Proving the ground-state spin of a square antiprism as a site energy varies

The eight sites have one orbital each, and the 16 bonds are 1–2–…–8, 1–3, 1–7, 1–8, 2–4, 2–8, 3–5, 4–6, 5–7 and 6–8. The Hamiltonian is H = −t Σ hᵢⱼ + U Σ nᵢ↑nᵢ↓, where hᵢⱼ = Σσ (c†ᵢσ cⱼσ + h.c.) hops along a bond. Here t = −1 and U = 12, so energies are in units of |t|.

Let H(λ) be this Hamiltonian with the energy of sites 1, 2, 3 and 4 raised by λ. E(S) is the finite model's lowest energy with four electrons and total spin S. Which spin is lowest at each point of 1.5 ≤ λ ≤ 4?

Lower bounds are rounded down, intervals where the spin is proved are rounded inwards, and those that contain a crossing outwards. Percentages come from the printed intervals.

Values on a grid prove nothing in between, but each E is a minimum of functions linear in λ, and so is concave. It therefore lies above the chord through any two lower bounds, between their points, and below the straight line ⟨H(λ)⟩ of any one trial state, whose slope is that state's occupation of the shifted sites. The lower bounds below come from verified Cholesky factorizations (the numbers of multiplets are 336 for S = 0 and 70 for S = 2; 0.4 s in all), and the lines from the lowest state at each point, rounded upwards.

λ | E(0) ≥ | line above E(0) | E(2) ≥ | line above E(2) | other spins ≥
1.5 | −4.0817 | −5.8875 + 1.2039λ | −4.3093 | −6.4085 + 1.3996λ | −4.0631
2.2 | −3.3719 | −5.2298 + 0.8446λ | −3.4025 | −6.0323 + 1.1955λ | −3.3139
2.3 | −3.2896 | −5.1372 + 0.8034λ | −3.2844 | −5.9691 + 1.1674λ | −3.2191
3 | −2.8131 | −4.5323 + 0.5731λ | −2.5390 | −5.4082 + 0.9565λ | −2.6455
4 | −2.3533 | −3.8127 + 0.3649λ | −1.7608 | −4.1457 + 0.5963λ | −2.1011

The lines above E(0) from λ = 3 and 4 meet at λ ≈ 3.4563, at a height of −2.5515. The nearest rival chord, under the other spins, is at −2.3971 there and clears both ends too, so S = 0 on that whole interval. Between λ = 2.2 and 2.3, the chord under E(0) minus the line −6.0323 + 1.1955λ above E(2) goes from 0.0303 to −0.00695, which gives S = 2 from 2.2 up to 2.281. Between λ = 2.3 and 2.2, the chord under E(2) minus the line −5.1372 + 0.8034λ above E(0) goes from 0.00498 to −0.03278, which gives S = 0 from 2.3 down to 2.2869. The points were chosen one at a time, each near the middle of a long stretch that was still open. Using every interval's chords and the lines from its two ends, they decide this much:

point added | proved | share of the range left open
1.5 and 4 | S = 2 on (1.5, 1.82); S = 0 on (3.4, 4) | 63%
3 | S = 2 on (1.5, 1.91); S = 0 on (2.55, 4) | 26%
2.2 | S = 2 on (1.5, 2.26); S = 0 on (2.34, 4) | 3.2%
2.3 | S = 2 on (1.5, 2.2839); S = 0 on (2.2869, 4) | 0.12%

The quintet and the singlet cross somewhere in 2.2839 ≤ λ ≤ 2.2869. At λ = 2.3 their lines' slopes are 1.1674 and 0.8034, so raising λ favours the singlet.